Masses 1, 2 and 5 with charges 1, 3 and 2 in a 3D trap, at coupling 0.2

In the 3D continuum (ħ = 1), with no exchange symmetry imposed,
H = p₁²/2 + p₂²/4 + p₃²/10 + r₁²/2 + 3r₂²/2 + r₃² + 0.6/r₁₂ + 0.4/r₁₃ + 1.2/r₂₃.
Bound the lowest energy E.

Final and intermediate bounds are rounded outwards (lower ones down, upper ones up), with their coefficients rounded in the safe direction. Gaps come from the printed bounds.

1. No repulsion. Dropping the positive repulsion leaves independent oscillators, so E ≥ (3/2)(1 + √6/2 + √10/5) ≥ 4.285.

2. Tangents. By convexity in r², g/r ≥ 3g/(2d) − gr²/(2d³):
d = 1.6: 0.6/r₁₂ ≥ 0.5625 − 0.147r₁₂²/2
d = 1.6: 0.4/r₁₃ ≥ 0.375 − 0.098r₁₃²/2
d = 1.3: 1.2/r₂₃ ≥ 1.3846 − 0.547r₂₃²/2
The potential is then at least 2.3221 + Σ Kᵢⱼrᵢ·rⱼ/2, with K = [0.755, 0.147, 0.098; 0.147, 2.306, 0.547; 0.098, 0.547, 1.355].

3. A sum of squares. For symmetric B and the mass matrix M, Σ ‖(∇ⱼ + (Br)ⱼ)ψ‖²/(2mⱼ) ≥ 0 says that the kinetic energy plus r·BM⁻¹Br/2 is at least (3/2)Σ Bᵢᵢ/mᵢ. B = [0.85, 0.07, 0.06; 0.07, 2.12, 0.35; 0.06, 0.35, 2.52] leaves
K − BM⁻¹B = [0.02933, 0.0091, 0.00451; 0.0091, 0.0294, −0.0046; 0.00451, −0.0046, 0.02007],
which is diagonally dominant, hence nonnegative. Dropping it, E ≥ 2.3221 + (3/2)(0.85 + 2.12/2 + 2.52/5) ≥ 5.943.

4. A Gaussian trial state. In exp(−r·Cr/20), ⟨pᵢ²⟩ = 0.15Cᵢᵢ, and each Cartesian component has the covariance 5C⁻¹. A component of rᵢⱼ has the variance σ² = 5(C⁻¹ᵢᵢ + C⁻¹ⱼⱼ − 2C⁻¹ᵢⱼ), and ⟨1/rᵢⱼ⟩ = √(2/π)/σ. Take C = [8, 1, 1; 1, 20, 5; 1, 5, 23], whose leading minors are 8, 159, 3447, with C⁻¹ = [435, −18, −15; −18, 183, −39; −15, −39, 159]/3447.
Kinetic energy: 0.075(8 + 20/2 + 23/5) = 1.695
Trap: (15/2)(435 + 3·183 + 2·159)/3447 ≤ 2.8329
Repulsion: √(1378.8/π)·(0.6/√654 + 0.4/√624 + 1.2/√420) ≤ 2.0537
So E ≤ 1.695 + 2.8329 + 2.0537 ≤ 6.582.

Result: 5.943 ≤ E ≤ 6.582. The gap is 27.8% of the trial energy's rise above step 1, 2.297.

Second case. With no exchange symmetry imposed,
H = p₁²/2 + p₂²/4 + p₃²/10 + r₁²/2 + 3r₂²/2 + r₃² + 1.5/r₁₂ + 1/r₁₃ + 3/r₂₃.

1. No repulsion. As in the last case.

2. Tangents. By convexity in r², g/r ≥ 3g/(2d) − gr²/(2d³):
d = 1.8: 1.5/r₁₂ ≥ 1.25 − 0.258r₁₂²/2
d = 2: 1/r₁₃ ≥ 0.75 − 0.125r₁₃²/2
d = 1.5: 3/r₂₃ ≥ 3 − 0.889r₂₃²/2
The potential is then at least 5 + Σ Kᵢⱼrᵢ·rⱼ/2, with K = [0.617, 0.258, 0.125; 0.258, 1.853, 0.889; 0.125, 0.889, 0.986].

3. A sum of squares. B = [0.76, 0.15, 0.07; 0.15, 1.85, 0.67; 0.07, 0.67, 1.92] leaves
K − BM⁻¹B = [0.02717, −0.00413, −0.00533; −0.00413, 0.02947, 0.00147; −0.00533, 0.00147, 0.01937],
which is diagonally dominant, hence nonnegative. Dropping it, E ≥ 5 + (3/2)(0.76 + 1.85/2 + 1.92/5) ≥ 8.103.

4. A Gaussian trial state. Take C = [7, 2, 1; 2, 18, 7; 1, 7, 18], whose leading minors are 7, 122, 1863, with C⁻¹ = [275, −29, −4; −29, 125, −47; −4, −47, 122]/1863.
Kinetic energy: 0.075(7 + 18/2 + 18/5) = 1.47
Trap: (15/2)(275 + 3·125 + 2·122)/1863 ≤ 3.5991
Repulsion: √(745.2/π)·(1.5/√458 + 1/√405 + 3/√341) ≤ 4.3470
So E ≤ 1.47 + 3.5991 + 4.3470 ≤ 9.417.

Result: 8.103 ≤ E ≤ 9.417. The gap is 25.6% of the trial energy's rise above step 1, 5.132.

Third case. With no exchange symmetry imposed,
H = p₁²/2 + p₂²/4 + p₃²/10 + r₁²/2 + 3r₂²/2 + r₃² + 3/r₁₂ + 2/r₁₃ + 6/r₂₃.

1. No repulsion. Dropping the positive repulsion leaves independent oscillators, so E ≥ (3/2)(1 + √6/2 + √10/5) ≥ 4.28.

2. Tangents. By convexity in r², g/r ≥ 3g/(2d) − gr²/(2d³):
d = 2: 3/r₁₂ ≥ 2.25 − 0.375r₁₂²/2
d = 2: 2/r₁₃ ≥ 1.5 − 0.25r₁₃²/2
d = 1.85: 6/r₂₃ ≥ 4.864 − 0.948r₂₃²/2
The potential is then at least 8.614 + Σ Kᵢⱼrᵢ·rⱼ/2, with K = [0.375, 0.375, 0.25; 0.375, 1.677, 0.948; 0.25, 0.948, 0.802].

3. A sum of squares. B = [0.57, 0.24, 0.18; 0.24, 1.72, 0.78; 0.18, 0.78, 1.51] leaves
K − BM⁻¹B = [0.01482, 0.00372, −0.00056; 0.00372, 0.01852, −0.00156; −0.00056, −0.00156, 0.00938],
which is diagonally dominant, hence nonnegative. Dropping it, E ≥ 8.614 + (3/2)(0.57 + 1.72/2 + 1.51/5) ≥ 11.21.

4. A Gaussian trial state. Take C = [6, 3, 2; 3, 17, 8; 2, 8, 14], whose leading minors are 6, 93, 946, with C⁻¹ = [174, −26, −10; −26, 80, −42; −10, −42, 93]/946.
Kinetic energy: 0.075(6 + 17/2 + 14/5) ≤ 1.298
Trap: (15/2)(174 + 3·80 + 2·93)/946 ≤ 4.757
Repulsion: √(378.4/π)·(3/√306 + 2/√287 + 6/√257) ≤ 7.286
So E ≤ 1.298 + 4.757 + 7.286 ≤ 13.35.

Result: 11.21 ≤ E ≤ 13.35. The gap is 23.6% of the trial energy's rise above step 1, 9.07.